Sums of squares for a spin-½ chain with XZX, YIY, X and Z terms

Each site n ∈ ℤ has a spin ½, with Pauli matrices Xₙ, Yₙ, Zₙ, and

H = Σₙ [XₙZₙ₊₁Xₙ₊₂ − 0.5 YₙYₙ₊₂ + 0.25 Xₙ − 1.5 Zₙ].

Bound the ground-state energy per site, e, by writing H as a constant plus squares.

Bounds are rounded outwards (lower ones down, upper ones up), but values after ≈ are rounded to the nearest. Gaps come from the printed numbers, unless stated otherwise.

Term by term, e ≥ −3.25. Anticommuting terms do better: (X₁Z₂X₃ − 0.5Y₃Y₅ − 1.5Z₃)² = 3.5, which leaves 0.25X₁, so e ≥ −√3.5 − 0.25 ≥ −2.121.

A square A†A has a nonnegative mean, and a Pauli string's lies in [−1, 1]. Write ≃ for equality once summed over translates.
A = 3 + X₂ − 3Z₃ + 2X₁Z₂X₃ has A†A = 23 + 6X₂ − 18Z₃ − 6X₂Z₃ + 12X₁Z₂X₃ ≃ 23 + 6X₁ − 18Z₁ − 6X₁Z₂ + 12X₁Z₂X₃.
B = 9 + X₃ − 7Z₃ − 3Y₃Y₅ + 5X₁Z₂X₃ has B†B = 165 + 18X₃ − 126Z₃ + 10X₁Z₂ − 54Y₃Y₅ + 90X₁Z₂X₃ ≃ 165 + 18X₁ − 126Z₁ + 10X₁Z₂ − 54Y₁Y₃ + 90X₁Z₂X₃.
The summand of H is then ≃ (1/72) A†A + (1/108) B†B − 133/72 − (1/12) Z₁ − (1/108) X₁Z₂, so e ≥ −133/72 − 1/12 − 1/108 = −419/216 ≈ −1.9398.

Matrix-product states of bond dimension χ give e ≤ −1.686 (χ = 2), −1.815 (χ = 4) and −1.816 (χ = 8 to 32). From its unrounded means, the best has ⟨A†A⟩ = 3.2 and ⟨B†B⟩ = 6.3. With their weights these contribute 0.044 + 0.058 = 0.102 to its excess of about 0.124 over −419/216, and the leftover strings the rest. The best product state found has −1.539, which puts the correlation energy at about 0.277. Gaps to −1.816 below are fractions of that.

A semidefinite program finds the best squares built from all strings, of limited length, in a window of sites, with leftover terms of H bounded by their size:

most factors | most sites spanned | window | strings | e ≥ | gap | time
1 | 1 | 4 | 13 | −2.601 | 283% | 0.01 s
1 | 1 | 12 | 37 | −2.563 | 270% | 0.03 s
2 | 2 | 4 | 40 | −2.062 | 89% | 0.03 s
2 | 2 | 10 | 112 | −1.866 | 18% | 0.3 s
2 | 3 | 6 | 100 | −1.852 | 13% | 0.2 s
3 | 3 | 4 | 112 | −2.062 | 89% | 0.1 s
3 | 3 | 6 | 208 | −1.851 | 13% | 2 s
2 | 3 | 10 | 184 | −1.832 | 5.8% | 2 s

So −1.832 ≤ e ≤ −1.816. The lower bound comes from the row (2, 3, 10), by a separate certificate that is not printed. The row (2, 3, 6) falls from −1.852 to −1.857 when the squares may not use Xₙ anywhere, −1.857 without Yₙ, −1.854 without Zₙ and −1.854 without XₙXₙ₊₂. Dropping XₙXₙ₊₁, XₙYₙ₊₁, YₙXₙ₊₁ or YₙYₙ₊₁ alone widens its unrounded gap by under 2%. Other strings, which it uses no more than these, were not tested.

uncertified mean | best row's optimum | trial state
XₙZₙ₊₁Xₙ₊₂ | −0.425 | −0.371
YₙYₙ₊₂ | 0.315 | 0.311
Xₙ | −0.049 | −0.052
Zₙ | 0.824 | 0.851
XₙZₙ₊₁ | −0.033 | −0.039